Weighted clusters for the spin-1/2 Heisenberg model on the pendant-spin tungsten carbide net, J = (1, 1)

Spins 1/2 sit on the infinite tungsten carbide net with one extra site hanging from every site. Its 3D cell has four sites (A1, A2, B1, B2), and A2(−1,0,0) is A2 shifted by (−1,0,0) cells. Each cell's eight bonds form two symmetry classes:
class 1, J₁ = 1: A1–A2, A1–A2(−1,0,0), A1–A2(0,1,0), A1–A2(0,0,1), A1–A2(−1,0,1), A1–A2(0,1,1) (making a connected net)
class 2, J₂ = 1: A1–B1, A2–B2 (to the pendant sites, making dimers)
H = Σ J Sᵢ·Sⱼ counts each bond once, with ħ = 1. Bound the ground-state energy per site, e.

Bounds are rounded outwards (lower ones down, upper ones up), and a tiny safety margin can shift even round values. Unless stated otherwise, gaps and percentages come from the printed numbers.

Let c₁, c₂ be the means of ⟨S·S⟩ over each class. Then e = 1.5 c₁ + 0.5 c₂. Adding angular momenta shows 3c₁ + c₂ ≥ −3/2 on a four-arm star (A1, A2, B1, A2(−1,0,0), A2(0,1,0)). Multiplying by 0.5 gives e ≥ −0.7500.

Any state bounds e from above. These repeat a unit along the given cell vectors, perhaps with commuting or disjoint gates on top, so that interval arithmetic can evaluate them on the infinite lattice.
optimized unit | repeated by | e ≤
four unentangled spins | (1,0,0) (0,1,0) (0,0,1) | −0.5 + 10⁻⁶
four spins with 8 commuting gates exp(−iθSᶻSᶻ), one a bond, in local axes | (1,0,0) (0,1,0) (0,0,1) | −0.5952
one 16-site cluster | (2,2,0) (1,0,1) (0,1,1) | −0.5695
one 16-site cluster joined by two 4-site gates | (1,2,0) (1,0,1) (1,0,−1) | −0.5890

For Anderson's cluster bound, spread one cell's total couplings, 6 for c₁ and 2 for c₂, over the matching terms in a cluster, to make an operator W. Averaged over its symmetry copies, ⟨W⟩ = 4e in the ground state, so e ≥ λ/4 for its lowest eigenvalue λ. The weights can be tuned, and other terms added with weights that cancel over equivalent places, since neither changes that average. These are six of 44 clusters tried with tuned weights, each the best trade-off of bound and simplicity in its size range, except V, picked as a weaker contrast:
I, a class-2 bond with three of its six neighbours: A1, B1, A2, A2(−1,0,0), A2(0,1,0)
II, A1 with its seven neighbours: A1, B1, A2, A2(−1,0,0), A2(0,1,0), A2(0,0,1), A2(−1,0,1), A2(0,1,1)
III, a class-2 bond with its six neighbours and two further sites: A1, B1, A2, A2(−1,0,0), A2(0,1,0), A2(0,0,1), A2(−1,0,1), A2(0,1,1), A1(0,0,−1), B2
IV, a class-1 bond with ten of its twelve neighbours and one further site: A1, A2, A1(0,0,−1), A2(−1,0,0), A2(0,1,0), A2(0,0,1), A1(1,0,0), A1(0,−1,0), B1, B2, A1(1,0,−1), A1(0,−1,−1), A2(0,0,−1)
V, A1 with six of its seven neighbours and six further sites: A1, A2, A2(−1,0,0), A2(0,1,0), A2(0,0,1), A2(−1,0,1), A2(0,1,1), B2, B2(−1,0,0), B2(0,1,0), B2(0,0,1), B2(−1,0,1), B2(0,1,1)
VI, A1 with its seven neighbours and eight further sites: A1, B1, A2, A2(−1,0,0), A2(0,1,0), A2(0,0,1), A2(−1,0,1), A2(0,1,1), A1(0,0,1), A1(0,0,−1), B2, B2(−1,0,0), B2(0,1,0), B2(0,0,1), B2(−1,0,1), B2(0,1,1)

The table has certified lower bounds on e, with the number of free weights in brackets. The gap is from a row's best bound to the best trial state's energy, relative to that energy's magnitude, 0.5952.
cluster | sites | bonds by class | equal weights | tuned weights | added pair terms | added four-site terms | gap | seconds
I | 5 | 3+1 | −0.7501 | none free | none free | none free | 26% | <0.1
II | 8 | 6+1 | −0.6594 | none free | none free | none free | 11% | 0.1
III | 10 | 9+2 | −0.7366 | −0.6575 (6) | −0.6531 (20) | −0.6531 (189) | 9.7% | 3
IV | 13 | 16+2 | −0.7634 | −0.6572 (10) | −0.6523 (36) | not run | 9.6% | 17
V | 13 | 6+6 | −0.7320 | none free | none free | none free | 23% | 0.3
VI | 16 | 12+7 | −0.7234 | −0.6505 (2) | −0.6431 (6) | not run | 8.0% | 24
On VI, tuned weights close 57% of the gap from −0.7234 and added pair terms 5.8%. The 10 sites of III beat the 13 of V by 0.0789.

Number the sites of III from 1 to 10. Each row's terms share its weight evenly.
for | terms | equal weight | mean in a ground state of that W | tuned weight
c₁ | 1–3 | 2/3 | −0.175 | 1
c₁ | 1–4, 1–5 | 4/3 | −0.285 | 2
c₁ | 1–6 | 2/3 | −0.307 | 1
c₁ | 1–7, 1–8 | 4/3 | −0.307 | 2
c₁ | 3–9 | 2/3 | −0.222 | 0
c₁ | 4–9, 5–9 | 4/3 | −0.463 | 0
c₂ | 1–2 | 1 | −0.406 | 1.9
c₂ | 3–10 | 1 | −0.663 | 0.1
Equal weights let c₁ be −0.463 on 4–9 but −0.175 on the equivalent 1–3. Tuning gives these two terms the weights 0 and 1.0, and both means become −0.293 in a mixture of the tuned W's lowest states. For total Sᶻ = 1, 2, 3, 4, 5, W's lowest levels are −2.6306, −2.6306, −2.6306, −2.5688, 2.0000, and no other sector goes below the least of them. With these rounded weights, interval Cholesky factorization proves W ≥ −2.6306, so e ≥ −0.6577. The table's −0.6575 comes from a separate certificate, with the weights tuned to seven decimals.

That optimum still tells apart operators that the lattice makes equivalent. Added terms equalize the sets (a), (b) and (c) in turn, each the best of up to four tried, using ten of the 14 further free weights.
set | added terms | mean just before its turn | weight
(a) | S·S on 3–4, 3–5 | 0.241 | −0.845
(a) | S·S on 4–5 | 0.250 | 0.302
(a) | S·S on 6–7, 6–8 | 0.250 | 0.337
(a) | S·S on 7–8 | 0.250 | 0.206
(b) | S·S on 1–10 | 0.237 | −0.412
(b) | S·S on 2–3 | 0.238 | −0.332
(b) | S·S on 2–4, 2–5 | 0.242 | 0.195
(b) | S·S on 2–6 | 0.243 | 0.002
(b) | S·S on 2–7, 2–8 | 0.243 | 0.732
(b) | S·S on 9–10 | 0.232 | −0.185
(c) | S·S on 3–7, 3–8 | 0.241 | −0.797
(c) | S·S on 4–6, 5–6 | 0.247 | 0.385
(c) | S·S on 4–8, 5–7 | 0.247 | 0.412
The eight earlier weights are now 0.994, 1.991, 1.015, 2.053, −0.013, −0.04, 1.643, 0.357. With this rounding, W ≥ −2.6169, so e ≥ −0.6543, a gain of 0.0034. With unrounded weights, the three steps bring 66%, 25% and 9% of the gain. The table's −0.6531 comes from a separate certificate, with all 20 free weights tuned to seven decimals.

The best lower bound is the table's entry for VI with added pair terms, whose certificate isn't printed. So −0.6431 ≤ e ≤ −0.5952, which is 0.0952 to 0.1431 below the unentangled state's −0.5. Quantum Monte Carlo on 864 sites at temperature 1/40 gives an uncertified −0.6034 ± 0.0001, 83% of the way from the lower bound to the upper.
uncertified mean | optimum of cluster VI | best trial state | difference × coefficient in e
c₁ | −0.2978 | −0.2690 | 0.0432
c₂ | −0.3928 | −0.3836 | 0.0046
The last column adds up to 0.0478, which differs from cluster VI's gap of 0.0479 owing to rounding.

Retuning cluster IV, without added terms, at other values of J₂ gives these bounds, beside its uncertified means:
J₂ | e ≥ | c₁ | c₂
0.25 | −0.5266 | −0.33 | −0.25
0.5 | −0.5626 | −0.32 | −0.32
0.75 | −0.6064 | −0.31 | −0.38
1.25 | −0.7143 | −0.28 | −0.48
1.5 | −0.7770 | −0.26 | −0.52
2 | −0.9160 | −0.22 | −0.59
Used as a trial state at another J₂, the original ground state has energy e + (0.5 c₂)(J₂ − 1), which can't be below that row's bound. Since e ≤ −0.5952, J₂ = 2 gives c₂ ≥ (−0.9160 + 0.5952)/0.5 ≥ −0.642 and J₂ = 0.25 gives c₂ ≤ (−0.5266 + 0.5952)/(−0.375) ≤ −0.182.